Random isotopes in a harmonic zigzag chain: the zero-point energy

Atoms of mass 1 on the infinite zigzag chain (short bonds join i to i + 1, and long bonds i to i + 2) have one displacement x each. A site has 2 short bonds and 2 long bonds. A bond costs ½K(x_i − x_j)², with K = 4 (short) and 1 (long), and each site has a tether 2x². Independently, with probability 1/5, each atom has its mass multiplied by 1/2.
Bound the quantum ground-state energy per atom, e, with ħ = 1.

Bounds and ranges, including those in percent, are rounded outwards (lower ends down, upper ends up). Gaps and other percentages come from the printed bounds.

Let ξ = 1 or 2 be the factor on an atom's inverse mass, so that ξ_k = ⟨ξᵏ⟩ = 1.2, 1.6, 2.4, 4, 7.2. With D the force-constant matrix in mass-weighted coordinates, e = ½ tr √D per atom. This is 1.819990 to 1.819991 if every ξ = 1, and 2.573855 to 2.573856 if every ξ = 2. It is jointly concave in the ξ's and, as a trace norm, jointly convex in their square roots. By Jensen's inequality, the uniform crystal with ξ = 1.2 gives e ≤ 1.9938, and that with ξ = 1.172 ≤ ⟨√ξ⟩² gives e ≥ 1.9703. The latter is also the energy of two pure domains, up to rounding.

At most μ₀ = 1 mode per atom can have ω > 0. The moments μ_k = tr Dᵏ per atom are sums over closed walks on the atoms. Staying has the weight 14/m, and stepping along a bond −K/m. Using one atom j times brings a factor ξ_j:
μ₁ = 14ξ₁ = 16.8
μ₂ = 196ξ₂ + 34ξ₁² = 362.56
μ₃ = 2744ξ₃ + 1428ξ₁ξ₂ − 96ξ₁³ = 9161.472
μ₄ = 38416ξ₄ + 26656ξ₁ξ₃ + 13842ξ₂² − 4092ξ₁²ξ₂ + 128ξ₁⁴ = 256706.2528
μ₅ = 537824ξ₅ + 466480ξ₁ξ₄ + 502460ξ₂ξ₃ − 49140ξ₁²ξ₃ − 54420ξ₁ξ₂² + 3200ξ₁³ξ₂ − 160ξ₁⁵ = 7712326.3488

Now 2e sums ω over the modes, and μ_k sums ω²ᵏ. By Hölder's inequality, e ≤ ½√(μ₀μ₁) ≤ 2.0494 and e ≥ ½√(μ₁³/μ₂) ≥ 1.8081. Polynomials that are nonnegative for ω ≥ 0 and have no odd power beyond ω, summed over the modes, do better:
(ω − 3)²(ω − 5)²(ω² + 16ω + 79) = ω⁶ − 83ω⁴ + 3811ω² − 15360ω + 17775 ≥ 0, so 30720e ≤ 17775μ₀ + 3811μ₁ − 83μ₂ + μ₃, or e ≤ 1.9815.
ω(ω − 4)²(ω − 6)²(31ω³ + 620ω² + 4444ω + 12000) = 31ω⁸ − 3368ω⁶ + 137968ω⁴ − 3200256ω² + 6912000ω ≥ 0, so 13824000e ≥ 3200256μ₁ − 137968μ₂ + 3368μ₃ − 31μ₄, or e ≥ 1.9271.

Such polynomials with n double roots need the moments up to μ_2n, and the best roots are Gauss nodes. The moments are exact, from an expansion in the fluctuations of ξ with the listed number of terms.
n | μ_2n/μ_(2n−1) | terms | e ≥ | e ≤ | gap/upper bound | seconds from n − 1 to n
2 | 28.0 | 304 | 1.935 | 1.980 | 2.3% | 0.002
3 | 31.5 | 1370 | 1.9632 | 1.9724 | 0.47% | 0.003
4 | 33.3 | 5232 | 1.96940 | 1.97160 | 0.11% | 0.007
5 | 34.3 | 18238 | 1.97103 | 1.97143 | 0.020% | 0.02
6 | 35.0 | 60718 | 1.971295 | 1.971405 | 0.0056% | 0.09
8 | 36.1 | 617042 | 1.971393 | 1.971399 | 0.00030% | 1
In all, 1.971393 ≤ e ≤ 1.971399.

The random mixture lies 0.031% to 0.033% above two pure domains, so zero-point motion strictly favours demixing. At other probabilities, with n = 8:
probability | μ₁ | μ₂ | e ≥ | e ≤ | excess over domains
0.1 | 15.4 | 295.94 | 1.895728 | 1.895734 | 0.018% to 0.019%
0.25 | 17.5 | 396.125 | 2.009197 | 2.009203 | 0.036% to 0.038%
0.5 | 21 | 566.5 | 2.197922 | 2.197926 | 0.045% to 0.046%
0.75 | 24.5 | 741.125 | 2.386146 | 2.386149 | 0.031% to 0.032%
0.9 | 26.6 | 847.94 | 2.498834 | 2.498836 | 0.014% to 0.015%